Casimir inequalities for a spin-(½, 1, ½, ½) Heisenberg strip with four sites, one square and two hexagons per cell

Each cell n ∈ ℤ has spins aₙ, bₙ, cₙ and dₙ of lengths ½, 1, ½ and ½ (ħ = 1), and

H = Σₙ [aₙ·bₙ + bₙ·cₙ + aₙ·dₙ + dₙ·cₙ₊₁ + bₙ·aₙ₊₁ + cₙ·bₙ₊₁].

Bound the ground-state energy per cell, e, in exact rationals by adding angular momenta.

Bounds and percentage ranges are rounded outwards (lower ends down, upper ends up). The gap and percentages come from the printed bounds.

Averaged over n, let x = ⟨aₙ·bₙ + bₙ·cₙ⟩/2, y = ⟨aₙ·dₙ + dₙ·cₙ₊₁⟩/2 and z = ⟨bₙ·aₙ₊₁ + cₙ·bₙ₊₁⟩/2, so that e = 2x + 2y + 2z. A block here is two groups of spins, with one coupling inside each and one between them. The pairs in a group of total length A add up to [A(A + 1) − Σs(s + 1)]/2, and groups of lengths A ≥ B have a scalar product in [−B(A + 1), AB]. A block's lowest level, averaged over its images under the lattice's symmetries, is a linear inequality on the means, and a linear program combines these.

Single bonds give x ≥ −1, y ≥ −3/4 and z ≥ −1, so e ≥ −2 − 3/2 − 2 = −11/2 = −5.5.

Blocks of three spins:
- c₁·(b₁ + b₂) ≥ −½×(2 + 1), so x + z ≥ −3/2 (the last optimum had −2).
- d₁·(a₁ + c₂) ≥ −½×(1 + 1), so y ≥ −1/2 (was −3/4).
Then e = 2(x + z) + 2y ≥ −3 − 1 = −4. An optimal point is x = −3/4, y = −1/2, z = −3/4.

Blocks of four spins:
- a₂·(b₁ + b₂ + d₂) ≥ −½×(5/2 + 1), so x + y + z ≥ −7/4 (was −2).
Then e = 2(x + y + z) ≥ −7/2 = −3.5. An optimal point is x = −1/2, y = −1/2, z = −3/4. Such blocks of five or six gain nothing in x, y and z alone.

All two-group blocks of up to six among seven consecutive spins (ordered a₁, b₁, c₁, d₁, a₂, …), with 15 unknowns, stay at −7/2.

From above, take products of blocks in which two groups at full length are coupled to their least total spin. The projection theorem gives the moments, and a bond between blocks has their product. Periods of 1 and 2 cells were searched.
- Single spins, repeated every cell: point a₁, c₁ up and b₁, d₁ down. Then x = −1/2, y = −1/4 and z = −1/2, so e ≤ −5/2 = −2.5.
- Pairs: nothing lower was found.
- Up to five spins, repeated every two cells: couple b₁ + b₂ + d₂ (spin 5/2) with c₁ + a₂ (spin 1) to total spin 3/2, pointing down, so that, for example, ⟨b₁·c₁⟩ = −7/10, ⟨c₁·d₂⟩ = −7/20, ⟨bᶻ₁⟩ = −21/25, ⟨dᶻ₂⟩ = −21/50 and ⟨cᶻ₁⟩ = 3/10; point a₁, c₂ up and d₁ down. Then x = (−2×21/50 − 2×7/10)/4 = −14/25, y = (−2×1/4 − 7/20 − 63/500)/4 = −61/250 and z = (−2×7/10 − 2×21/50)/4 = −14/25, so e ≤ −341/125 = −2.728.

Numerically, weighted clusters of 11 spins certify e ≥ −3.413 (0.4 s for the best cluster tried), and a matrix-product state of bond dimension 32 certifies e ≤ −3.304 (1 s). The gap between the rational bounds −7/2 and −341/125 is 0.772, about 23% of |e| ≈ 3.304. By the numerical bounds, the rational lower bound's own error is 11 to 26% of that gap.

The matrix-product state has x = −0.655, y = −0.352 and z = −0.645 (uncertified).

With coupling J on the z bonds, e = 2x + 2y + 2Jz. Other blocks then matter too:
- a₁·(b₁ + d₁) ≥ −½×(3/2 + 1), so x + y ≥ −5/4.

J | optimal x, y, z | e ≥
0 to 1 | −3/4, −1/2, −1/2 | −5/2 − J
1 to 4 | −1/2, −1/4, −1 | −3/2 − 2J